Weighted Anderson clusters for the spin-3/2 Heisenberg J₁–J₂ chain

Each site n ∈ ℤ has a spin Sₙ of length 3/2 (ħ = 1), and

H = Σₙ [Sₙ·Sₙ₊₁ + 2 Sₙ·Sₙ₊₂].

Bound the ground-state energy per site, e, by sharing each coupling among its copies in a finite cluster, equally and then optimally.

Gaps come from the printed, rounded bounds.

If the translates of K add up to H, then e is at least K's lowest level. All bounds are verified and rounded outwards. On S₁S₂S₃, equal shares give

K = (1/2) (S₁·S₂ + S₂·S₃) + 2 S₁·S₃.

For total spin 3/2, with S₁ + S₂ of length 0, 1, 2 or 3, the matrix is [[−15/8, −15√3/8, 0, 0], [−15√3/8, −21/8, −3√15/5, 0], [0, −3√15/5, −33/8, −9√35/40], [0, 0, −9√35/40, −51/8]]. The sectors of K begin at −6.75 for total spin ½ (2 multiplets), −7.5 for 3/2 (4), −4.75 for 5/2 (3), 0 for 7/2 (2) and 6.75 for 9/2 (1). So e ≥ −7.5.

On S₁…S₅, equal shares give

K = (1/4) (S₁·S₂ + S₂·S₃ + S₃·S₄ + S₄·S₅) + (2/3) (S₁·S₃ + S₂·S₄ + S₃·S₅).

The lowest sectors of K begin at −6.405 for total spin ½ (20 multiplets), −6.6373 for 3/2 (34), −5.878 for 5/2 (36) and −4.454 for 7/2 (30). So e ≥ −6.638.

The lowest multiplet has ⟨S₁·S₂⟩ = −0.51, ⟨S₂·S₃⟩ = −0.07, ⟨S₃·S₄⟩ = −0.07 and ⟨S₄·S₅⟩ = −0.51; ⟨S₁·S₃⟩ = −2.93, ⟨S₂·S₄⟩ = −3.66 and ⟨S₃·S₅⟩ = −2.93. To first order, moving part of a positive coupling to a copy with a higher mean raises the level. Optimizing and rounding gives

K = 0.2 S₁·S₂ + 0.3 S₂·S₃ + 0.3 S₃·S₄ + 0.2 S₄·S₅ + 0.98 S₁·S₃ + 0.04 S₂·S₄ + 0.98 S₃·S₅.

The lowest sectors of K begin at −6.090 for total spin ½, −6.149 for 3/2, −6.1592 for 5/2 and −6.120 for 7/2. So e ≥ −6.160. This cluster's −6.154 in the table below uses the shares before rounding.

Matrix-product states of bond dimension χ give e ≤ −5.016 (χ = 2), −5.495 (χ = 4), −5.636 (χ = 8), −5.682 (χ = 16), −5.722 (χ = 32) and −5.734 (χ = 48). The table has each cluster's lower bound with equal shares, that level's total spin, and the bound with optimized shares. A gap is the distance to −5.734 as a fraction of |e| ≈ 5.734.

cluster | states | equal shares | total spin | gap | optimized | gap | time
S₁S₂S₃ | 64 | −7.5 | 3/2 | 31% | −7.5 | 31% | 0.01 s
S₁…S₄ | 256 | −7.799 | 0 | 36% | −7.5 | 31% | 0.02 s
S₁…S₅ | 1024 | −6.638 | 3/2 | 16% | −6.154 | 7.3% | 0.03 s
S₁…S₆ | 4096 | −6.603 | 0 | 15% | −6.135 | 7.0% | 0.3 s
S₁…S₇ | 16384 | −6.311 | ½ | 10% | −6.086 | 6.1% | 0.6 s

So −6.086 ≤ e ≤ −5.734. The lower bound comes from the row S₁…S₇, by a separate certificate that is not printed. Optimized, S₁…S₅ already beats the −6.311 of seven spins with equal shares. On S₁…S₆ optimizing gains 0.468. With the rest kept equal, reweighting Sₙ·Sₙ₊₁ alone recovers 99.8% of the unrounded gain; Sₙ·Sₙ₊₂ alone, 4% (separate gains need not add up).

On S₁…S₇, the rounded shares below, listed from left to right, prove e ≥ −6.087. This cluster's −6.086 in the table above uses the shares before rounding. At the optimum, some state of the lowest level gives all copies of a term one mean. The means are uncertified.

term | copies' means at equal shares | new shares | common mean at the optimum | trial state
Sₙ·Sₙ₊₁ | −1.58, 0.44, −0.41, −0.41, 0.44, −1.58 | 0.08, 0.13, 0.29, 0.29, 0.13, 0.08 | −0.343 | −0.205
Sₙ·Sₙ₊₂ | −2.99, −2.97, −2.56, −2.97, −2.99 | 0.46, 0.1, 0.88, 0.1, 0.46 | −2.871 | −2.765

Periodic rings have the uncertified energies per site −4.5760 for 6 sites (above [−6.086, −5.734]), −5.8585 for 7 (inside) and −6.0255 for 8 (inside).

With coupling J on Sₙ·Sₙ₊₂, the cluster S₁…S₅ has these rounded best shares. The upper bounds use χ ≤ 16.

J | equal-share bound | shares of Sₙ·Sₙ₊₁ | Sₙ·Sₙ₊₂ | e ≥ | e ≤
0.5 | −2.511 | 0.15, 0.35, 0.35, 0.15 | 0.15, 0.2, 0.15 | −2.311 | −2.182
1 | −3.644 | 0.2, 0.3, 0.3, 0.2 | 0.45, 0.1, 0.45 | −3.356 | −3.054
3 | −9.839 | 0.2, 0.3, 0.3, 0.2 | 1.48, 0.04, 1.48 | −9.107 | −8.458
4 | −13.066 | 0.2, 0.3, 0.3, 0.2 | 2, 0, 2 | −12.170 | −11.250